Three different atoms in a one-dimensional trap

Atoms A, B and C of masses 2, 1 and 4 move on a continuous line, each in a harmonic trap with ħ = ω = 1. Pairs repel by gδ(x − x′), with g(AB) = 0.5, g(AC) = 10 and g(BC) = 3. E is the second level of odd parity of the internal motion, without the centre of mass's ½.

Bounds are rounded outwards (lower ones down, upper ones up). Gaps come from the printed numbers.

In mass-scaled coordinates this is a plane oscillator, where a pair of reduced mass μ makes a δ line of strength γ = g√μ: 0.5√(2/3) = 0.40825 for AB, 10√(4/3) = 11.547 for AC and 3√(4/5) = 2.6833 for BC. Each ordering fills a wedge of angle φ, with cos²φ = (2/3) × (4/3)/2² = 2/9 (61.874°) for BAC, cos²φ = (2/3) × (4/5)/1² = 8/15 (43.089°) for ABC and cos²φ = (4/3) × (4/5)/4² = 1/15 (75.037°) for ACB. Free levels are 2, 2, 4, 4, 4, 4, 6, 6, …, and hard cores on all three pairs give 1 + 180°/61.874° in BAC, so 2 ≤ E ≤ 3.910.

In the free states with (1, 0) and (0, 1) quanta along and across AB, √π V = 0.40825 × [[1, 0], [0, 0]] + 11.547 × [[2/9, 0.4157], [0.4157, 7/9]] + 2.6833 × [[8/15, −0.4989], [−0.4989, 7/15]] ≈ [[4.405, 3.461], [3.461, 10.233]], with eigenvalues 2.795 and 11.843, so first order estimates 2 + 11.843/√π = 8.682, beyond even the hard-core value.

Weinstein weakens each line by letting it act on only n Hermite modes. With G their free resolvent, each negative eigenvalue of 1/γ + G(ε) is a level lifted above ε. Take ε = 3.11 and the mode x exp(−x²/2), which leaves 1.61 for the motion across. On one line G = Γ(−0.555)/2Γ(−0.055) = 0.09530. Between lines whose directions differ by θ, √π G = Σⱼ C(2j, j) 4⁻ʲ cos²ʲ⁻¹θ (cos²θ − 2j sin²θ)/(2j + 2 − ε):
AB and AC, θ = 61.874°: √(2/9) × [−1/1.11 − (2/3)/0.89 − (13/54)/2.89 − (50/729)/4.89 − (35/1944)/6.89 + …], so the whole series gives G = −0.46558
AB and BC, θ = 43.089°: √(8/15) × [−1/1.11 − (1/5)/0.89 − (4/15)/2.89 − (136/675)/4.89 − (448/3375)/6.89 + …], so G = −0.53426
AC and BC, θ = 180° − 75.037°: −√(1/15) × [−1/1.11 − (9/10)/0.89 − (11/120)/2.89 − (83/10800)/4.89 − 0.000600/6.89 + …], so G = 0.28341.
On AB, AC and BC, 1/γ + G = [[2.44949 + 0.09530, −0.46558, −0.53426], [−0.46558, 0.08660 + 0.09530, 0.28341], [−0.53426, 0.28341, 0.37268 + 0.09530]], with eigenvalues −0.00013, 0.416 and 2.78. Of two free levels under 3.11, one can stay, so E ≥ 3.11. At 3.16, [[2.588, −0.468, −0.525], [−0.468, 0.225, 0.287], [−0.525, 0.287, 0.511]] lifts zero of two, too few.

Rayleigh–Ritz with polynomials in each wedge's polar coordinates gives upper bounds. Gaps are relative to the shift from 2, about 1.13.
n | trial functions | lower | upper | gap | time
1 | 6 | 3.11 | 3.64 | 47% | 0.11 s
2 | 18 | 3.129 | 3.141 | 1.1% | 0.13 s
4 | 60 | 3.13163 | 3.13189 | 0.023% | 0.15 s
8 | 126 | 3.131839 | 3.131875 | 0.0032% | 0.22 s
16 | 270 | 3.1318689 | 3.1318746 | 0.00050% | 0.42 s
32 | 432 | 3.13187358 | 3.13187454 | 8.5×10⁻⁵% | 0.87 s
So 3.13187358 ≤ E ≤ 3.13187454. Eight modes give 3.119 without AB (whose trial ⟨V⟩ is 0.017), 2.816 without AC (whose trial ⟨V⟩ is 0.092) and 3.017 without BC (whose trial ⟨V⟩ is 0.106).

The same methods enclose the other low levels of this symmetry.
level | free | bounds (lower at n = 8) | all cores hard
lowest | 2 | [2.770969, 2.771002] | 1 + 180°/75.037° ≈ 3.399 in ACB
third | 4 | [4.269279, 4.269285] | 1 + 180°/43.089° ≈ 5.177 in ABC
fourth | 4 | [4.71345, 4.71356] | 3 + 180°/75.037° ≈ 5.399 in ACB
fifth | 4 | [5.08894, 5.08908] | 1 + 360°/75.037° ≈ 5.798 in ACB
sixth | 4 | [5.373756, 5.373759] | 3 + 180°/61.874° ≈ 5.909 in BAC

Scaling all couplings:
g(AB), g(AC), g(BC) | lower at n = 16 | upper
0.05, 1, 0.3 | 2.4554105 | 2.4554108
0.25, 5, 1.5 | 2.9598596 | 2.9598629
1, 20, 6 | 3.2542715 | 3.2542798
5, 100, 30 | 3.665916 | 3.665929